Bounds on the spread of a 1πu hole in cyanogen

Cyanogen, NCCN, is linear, in the order N–C–C–N along z. It has N–C = 1.16 Å and C–C = 1.39 Å. Ĥ is the Coulomb Hamiltonian of 8 electrons (18 more are frozen) in 10 orbitals: 1πu⁴ 1πg⁴ of Hartree–Fock (RHF) in cc-pVDZ, and the lowest 6 of the 7 virtual combinations closest to the STO-3G space. Its rounded integrals define a finite-basis problem, not the continuum one. Energies are in eV, with totals counted from E(RHF) = −184.603 Eh. The Fock levels are 1πu −16.20 (61% on C), 1πg −13.43 (64% on N), 2πu 3.85 (61% on N), 2πg 10.72 (64% on C), 5σu 11.24 (87% on C) and 6σg 27.09 (55% on C). Percentages are uncertified weights of orbitals on sets of like atoms and, below, of vectors in excitations i → a of the RHF determinant (only the largest are listed).

ψ is the lowest of 1860 ¹Ag states (in D₂h). An electron is suddenly removed from 1πu. Bound the probability F(t) that the ion is left less than t above ψ, from k Lanczos steps on the normalized hole state. Their diagonal and off-diagonal elements a_k and b_k are fixed by its first 2k energy moments (ψ comes from an untimed, verified diagonalization). Bounds are rounded outwards. Widths are taken from the printed bounds; other table entries, intermediate steps and diagnostics use unrounded values.

The 1πu spin orbital has occupation 0.9725, and its hole spreads over 1764 ²B₃u states with mean a₁ = 16.967, against Koopmans' 16.20. The variance, b₁² = 3.134², is 59% 1πg² → 2πu, 9.7% 1πu 1πg → 2πg and 7.6% 1πu² → 2πu. By Cantelli, F(13) ≤ 3.134²/(3.134² + 3.967²) ≈ 0.385 and F(25) ≥ 8.033²/(3.134² + 8.033²) ≈ 0.867.

With a₂ = 33.622 and b₂ = 10.462, the orthonormal polynomials at t = 19 are p₁ = 2.033/3.134 = 0.6487 and p₂ = (−14.622×0.6487 − 3.134)/10.462 = −1.2062. So a line at 19 can hold at most 1/(1 + 0.6487² + 1.2062²) ≈ 0.348. It does so when the Lanczos matrix is extended to 3×3 with the diagonal element 19 − 10.462×0.6487/(−1.2062) ≈ 24.6, which gives the rounded weights 0.6402 at 15.4, 0.3478 at 19 and 0.0120 at 40.8. By the Chebyshev–Markov–Stieltjes inequalities, its weight below t, without and with that line, encloses the true one: F(19) is in [0.640, 0.989]. No gap is needed.

The chain goes on with (a, b) = (40.9, 12.3), (57.0, 19.1), …, and 32 steps take 38 ms. The table bounds F(t), and its last row the most that any cell of a fine partition of the energy axis can hold:
t | k = 1 | k = 2 | k = 4 | k = 8 | k = 16 | k = 32
13 | [0, 0.385] | [0, 0.135] | [0, 0.013] | [0, 0.001] | [0, 0.001] | [0, 0.001]
15 | [0, 0.718] | [0, 0.486] | [0, 0.129] | [0, 0.010] | [0, 0.001] | [0, 0.001]
16 | [0, 0.914] | [0, 0.875] | [0, 0.808] | [0, 0.476] | [0, 0.008] | [0, 0.001]
17 | [0, 1] | [0.074, 0.985] | [0.557, 0.944] | [0.868, 0.920] | [0.909, 0.911] | [0.910, 0.911]
18 | [0.097, 1] | [0.410, 0.987] | [0.801, 0.948] | [0.900, 0.922] | [0.910, 0.912] | [0.910, 0.911]
19 | [0.295, 1] | [0.640, 0.989] | [0.861, 0.952] | [0.906, 0.925] | [0.910, 0.913] | [0.910, 0.911]
21 | [0.623, 1] | [0.825, 0.991] | [0.897, 0.964] | [0.910, 0.940] | [0.917, 0.934] | [0.925, 0.927]
25 | [0.867, 1] | [0.919, 0.995] | [0.922, 0.994] | [0.935, 0.990] | [0.943, 0.988] | [0.974, 0.986]
any one line | ≤ 1 | ≤ 0.98 | ≤ 0.94 | ≤ 0.92 | ≤ 0.92 | ≤ 0.92

Diagonalization (uncertified) finds the main lines 0.91 at 16.14 (82% 1πu hole), 0.016 at 20.14 (77% 1πg² → 2πu), 0.034 at 24.47 (37% 1πu² → 2πu) and 0.017 at 24.85 (44% 1πu² → 2πu). By k = 32, at least 8% of the 1πu hole is provably outside its strongest line.

For each hole, the same bounds on F at a window's two ends bound the weight in it:
hole | occupation | a₁ | b₁ | k | heaviest Ritz line | window | weight in it
1πu | 0.972 | 16.97 | 3.13 | 32 | 0.910 at 16.14 | 14 to 18 | [0.910, 0.911]
1πg | 0.961 | 14.47 | 3.33 | 32 | 0.960 at 13.83 | 12 to 16 | [0.959, 0.961]